Is there a complete gap above band 2 of a hexagonal lattice with plane group p6mm?

An atom in the infinite continuum has H = −∇² + V with

V = 0.4 [cos x + cos y + cos(x − y)] − 0.3 [cos(2x − y) + cos(x − 2y) + cos(x + y)] − 0.3 [cos 2x + cos 2y + cos(2x − 2y)].

The coordinates are the phases bᵢ·r of the cell's reciprocal basis, so ∇² = ∂x² + ∂x∂y + ∂y², with energies in units of ħ²b₁²/2m. Reciprocal vectors G = (h, j) have integer entries, and |G|² = h² + hj + j². Bound Δ = min E₃(k) − max E₂(k), over the whole Brillouin zone of the primitive cell.

Bounds are rounded outwards (lower ones down, upper ones up), and squared distances are rounded up. Percentages and bounds on Δ come from the printed numbers, unless marked “before rounding” or “by slope”.

Term by term V ≥ −(0.4×3 + 0.3×3 + 0.3×3) = −3, and subdividing the cell proves V ≥ v = −1.06. Treated as separate oscillators (uncertified), the wells give Δ ≈ 0.38.

well at (in units of π) | per primitive cell | V | curvatures κ | quanta √(2κ) | lowest level
(2/3, 4/3) | 2 | −1.05 | 0.750, 0.750 | 1.22, 1.22 | 0.17
(0, 1) | 3 | −1.00 | 0.250, 2.85 | 0.707, 2.39 | 0.55
(0, 0) | 1 | −0.60 | 2.55, 2.55 | 2.26, 2.26 | 1.66

Symmetry and time reversal leave 1/12 of the zone, a triangle with corners Γ = (0, 0), M = (1/2, 0) and K = (1/3, 1/3), where |k|² ≤ 1/3. Plane waves up to a cutoff give upper bounds. On the rest H(k) ≥ d(G) = (|G| − |k|max)² − 1.06. If every d exceeds 0.8, subtracting Σ V|G⟩⟨G|V/(d − 0.8) over them (Schur) gives a lower matrix, whose levels below 0.8 are lower bounds at every k. Where a coarse search puts the edges, the two matrices give:

G² up to | waves | least d | E₂ at Γ | E₃ at K
3 | 13 | (√4 − 0.577)² − 1.06 ≈ 1.0 | [−0.953, 0.451] | [−0.011, 0.558]
4 | 19 | (√7 − 0.577)² − 1.06 ≈ 3.2 | [0.3766, 0.3862] | [0.490, 0.534]
13 | 55 | (√16 − 0.577)² − 1.06 ≈ 10.7 | [0.382002, 0.382051] | [0.50846, 0.50857]
27 | 97 | (√28 − 0.577)² − 1.06 ≈ 21.2 | [0.382019, 0.382020] | [0.508478, 0.508479]

With 97 waves, the symmetry points and corners show that Δ ≤ 0.509 − 0.382 = 0.127:

k | levels for V = 0 | lower bands, roughly | E₂ | E₃
Γ | 0, 1 (×6) | −0.28 | [0.382, 0.383] | [0.656, 0.657]
M | 1/4 (×2), 3/4 (×2) | −0.14 | [0.015, 0.016] | [0.606, 0.607]
K | 1/3 (×3) | −0.07 | [−0.066, −0.065] | [0.508, 0.509]

In between, use that H(k) − |k|² is affine in k. Cut the domain into six cells and freeze the two lowest states of each centre. Their top Ritz value is at least E₂ and convex in k, so the corners prove E₂ ≤ 0.406:

corners | top Ritz value there
Γ, (1/8, 0), (1/24, 1/24) | 0.406, 0.325, 0.357
(1/24, 1/24), (1/8, 0), (1/12, 1/12) | 0.360, 0.317, 0.296
(1/12, 1/12), (1/4, 0), (1/6, 1/6) | 0.301, 0.206, 0.160
(1/8, 0), (1/4, 0), (1/12, 1/12) | 0.314, 0.196, 0.305
(1/6, 1/6), M, K | 0.167, 0.062, −0.025
(1/4, 0), M, (1/6, 1/6) | 0.193, 0.025, 0.184

For E₃, cut the domain afresh, and in each cell add to the lower matrix a large multiple of the projector on the centre's two lowest states. That has rank two, so the least eigenvalue μ is still at most E₃. For any point c, μ − |k − c|² is concave in k, so its least value at the corners bounds the whole cell. With rounded entries this gives E₃ ≥ 0.491:

corners | μ there | c | squared distance to c | least difference
Γ, M, (1/6, 1/6) | 0.558, 0.597, 0.576 | (0.21, 0) | 0.045, 0.085, 0.023 | 0.512
(1/6, 1/6), (1/3, 1/12), (1/4, 1/4) | 0.592, 0.578, 0.530 | (1/4, 1/4) | 0.021, 0.021, 0 | 0.530
(1/4, 1/4), (1/3, 1/12), K | 0.533, 0.568, 0.491 | K | 0.021, 0.063, 0 | 0.491
(1/3, 1/12), (5/12, 1/6), (1/3, 5/24) | 0.586, 0.542, 0.529 | (1/3, 5/24) | 0.016, 0.006, 0 | 0.529
(1/3, 1/12), M, (5/12, 1/6) | 0.591, 0.597, 0.535 | (5/12, 1/6) | 0.021, 0.021, 0 | 0.535
(1/3, 5/24), (5/12, 1/6), K | 0.531, 0.537, 0.498 | K | 0.016, 0.021, 0 | 0.498

Conversely, E₂ ≥ 0.38201981 at Γ and E₃ ≤ 0.50847885 at K, so Δ ≤ 0.12645904. The slack is the distance to that, as a share of its size. Now bisect the worst cell repeatedly, each half keeping its parent's bound if that is better. Here the corner values and distances aren't rounded. For comparison, the last column uses only that √(E + 1.06) has slope at most 1 in k, with at least as many cells.

cells | max E₂ ≤ | min E₃ ≥ | Δ ≥ | slack | time | Δ ≥, by slope
1 + 1 | 0.524 | 0.409 | −0.115 | 191% | 8 ms | −1.144
6 + 6 | 0.406 | 0.491 | 0.085 | 33% | 60 ms | −0.325
24 + 24 | 0.382020 | 0.508442 | 0.126422 | 0.029% | 0.3 s | −0.018
24 + 100 | 0.38201998 | 0.50847839 | 0.12645841 | 0.00050% | 0.8 s | 0.078

So 0.12645841 ≤ Δ ≤ 0.12645904, and the gap is complete. Before rounding, the cutoff's uncertainty in the two levels behind the upper bound makes up 82% of this interval. Discarding the cells whose bounds rule them out puts the maximum within 0.00025 of Γ and the minimum within 0.0012 of K, up to symmetry, so the gap is indirect. The oscillator estimate is about 3.0 times the gap.

The same proof at other depths gives:

V scaled by | max E₂ | min E₃ | Δ
0.25 | [0.857, 0.858] | [0.424, 0.425] | [−0.434, −0.432]
0.5 | [0.705, 0.706] | [0.491, 0.492] | [−0.215, −0.213]
0.75 | [0.547, 0.548] | [0.522, 0.523] | [−0.026, −0.024]
1 | [0.38201981, 0.38201998] | [0.50847839, 0.50847885] | [0.12645841, 0.12645904]

The gap opens between 0.75 and 1 times this depth.